A donor in a flat parabolic wire

The confinement has ω_x = 4. In effective atomic units and without spin, H = ½p² + 8x² − 1/r. Enclose E, the lowest level with even parity under x → −x and odd parity under y → −y, in the 2D continuum.

Bounds, including intermediate ones, are rounded outwards (lower ones down, upper ones up). Gaps and percentages come from the printed numbers.

Expanded, H = H₀ − 1/r with H₀ = ½p² + 8x². Its normal modes have Ω = 4 along x, and motion along y is free. So its spectrum in the sector starts at E₀ = 2.

Dropping the harmonic terms leaves the Coulomb level n = 3/2, so E ≥ −2/9. Giving 0.205p² to the attraction puts its level n = 3/2 at −(2/9)/0.41. Then H₀ − 0.205p² starts at 2·√0.59 ≥ 1.5362. Together, E ≥ 0.9941. From above, the trial function r e^(−λr) with n, abs(m) = 3/2, 1 has ⟨H⟩ = 0.5λ² − (2/3)λ + 10/λ², and λ = 2.3 gives E ≤ 3.0021.

To prove E ≥ ε, show that H − ε has no negative eigenvalue. For a share t of the kinetic energy, write H − ε = [t(p² + λ²)/2 − 1/r] + W. The bracket is diagonal in the Sturmians, which are Coulomb functions with the common exponent λ and ⟨1/r⟩ = 1. Its entries are tλn − 1, with n = radial nodes + |m| + ½, so only the first few are negative. If W ≥ 0, then W ≥ WP(PWP)⁻¹PW for any projector P (Aronszajn), and with P on a few Sturmians that leaves a finite matrix. For one function φ, with w = ⟨s, Wφ⟩ on each Sturmian s, the determinant changes sign, so that one negative eigenvalue is lifted, if ⟨φ, Wφ⟩ + Σw²/(tλn − 1) < 0. Sturmians left out of a table have w = 0.

Take t = 0.16, λ = 3 and ε = 1.11. Then H₀ − 0.08p² starts at 2·√0.84 ≥ 1.8330. That is at least ε + tλ²/2 = 1.83, so W ≥ 0. For the single Sturmian φ with n, abs(m) = 3/2, 1,
  Wφ = [3.78/r − 5.61 + 8x²]φ.
The table has each operator's element between s and φ at λ = 1. By scaling, w is their sum with the weights −5.61/3 = −1.87 and 8/3³ ≈ 0.29630, plus 3.78 for s = φ.
s (n, abs(m)) | overlap | x² | w | tλn − 1 | w²/(tλn − 1)
3/2, 1 | 3/2 | 15/8 | 1.531 | −0.28 | −8.371
5/2, 1 | −√3/2 | −15√3/8 | 0.6572 | 0.2 | 2.160
7/2, 1 | 0 | 15√6/16 | 0.6804 | 0.68 | 0.6808
7/2, 3 | 0 | 21√10/16 | 1.230 | 0.68 | 2.225
9/2, 1 | 0 | −3√10/16 | −0.1757 | 1.16 | 0.02661
9/2, 3 | 0 | −3√70/16 | −0.4648 | 1.16 | 0.1862
The last column and ⟨φ, Wφ⟩ = 1.531 add up to −1.6 < 0. That lifts the bracket's only negative entry, so E ≥ 1.11.

Now P takes all Sturmians with n ≤ N. The upper bound is Rayleigh–Ritz's in the same shells, with its own λ, and both are checked in interval arithmetic.
N | functions | λ | t | lower | upper | gap/binding | seconds, given λ
3/2 | 1 | 2.8 | 0.17 | 1.15 | 3.1 | 4.7 | 0.009
5/2 | 2 | 2.1 | 0.23 | 1.22 | 2.8 | 3.8 | 0.009
7/2 | 4 | 3 | 0.13 | 1.28 | 2.02 | 1.8 | 0.01
11/2 | 9 | 4 | 0.067 | 1.38 | 1.78 | 0.97 | 0.009
15/2 | 16 | 4 | 0.059 | 1.46 | 1.681 | 0.53 | 0.01
21/2 | 30 | 4 | 0.053 | 1.507 | 1.630 | 0.30 | 0.02
29/2 | 56 | 4 | 0.049 | 1.555 | 1.599 | 0.11 | 0.02
41/2 | 110 | 5 | 0.031 | 1.5781 | 1.5889 | 0.026 | 0.03
57/2 | 210 | 5 | 0.03 | 1.5855 | 1.58708 | 0.0038 | 0.07
81/2 | 420 | 6 | 0.0217 | 1.586823 | 1.586901 | 1.9e-4 | 0.6
103/2 | 676 | 6 | 0.0217 | 1.5868903 | 1.5868953 | 1.2e-5 | 3
The binding energy obeys 0.4131047 ≤ E₀ − E ≤ 0.4131097, and relative gaps use its lower end. The earlier lower bounds fall short of the best upper one by 438% (free atom), 143% (shared kinetic energy) and 115% (one-function projection). For a host like ZnO (mass 0.27, permittivity 8) the energy unit is 115 meV, so this level lies about 47.5 meV below E₀.

Keeping only the lowest angular momenta, at N = 57/2 and the same λ, with t searched afresh:
max abs(m) | its weight in ψ at N = 103/2 (uncertified) | lower | upper
1 | 0.6658 | 1.04 | 2.7
3 | 0.2139 | 1.30 | 1.98
5 | 0.0743 | 1.40 | 1.76
7 | 0.0275 | 1.46 | 1.670
9 | 0.0107 | 1.502 | 1.630

The best Ritz function's moments (uncertified), with the first trial's in brackets, are ⟨1/r⟩ ≈ 0.750 (1.53), ⟨x²⟩ ≈ 0.123 (0.236) and ⟨y²⟩ ≈ 4.14 (0.709).

Other levels, bounded the same way:
sector | level | lower | upper | level − E ≥ | ≤
even in x, even in y | 1 | −1.15450 | −1.15447 | −2.74140 | −2.74136
odd in x, even in y | 1 | 4.77509 | 4.77517 | 3.18819 | 3.18828
odd in x, odd in y | 1 | 5.65377 | 5.65472 | 4.06687 | 4.06783

The sector's lowest level of H + gx² is concave in g, and its slope is the mean ⟨x²⟩. So the chords between lower bounds at ±g and E ≤ 1.5868953 enclose that mean.
g | lower at g | lower at −g | mean ≥ | ≤
2 | 1.8187406 | 1.3245374 | 0.115 | 0.132
0.2 | 1.6112639 | 1.5622169 | 0.1218 | 0.1234
0.02 | 1.5893409 | 1.5844361 | 0.12228 | 0.12296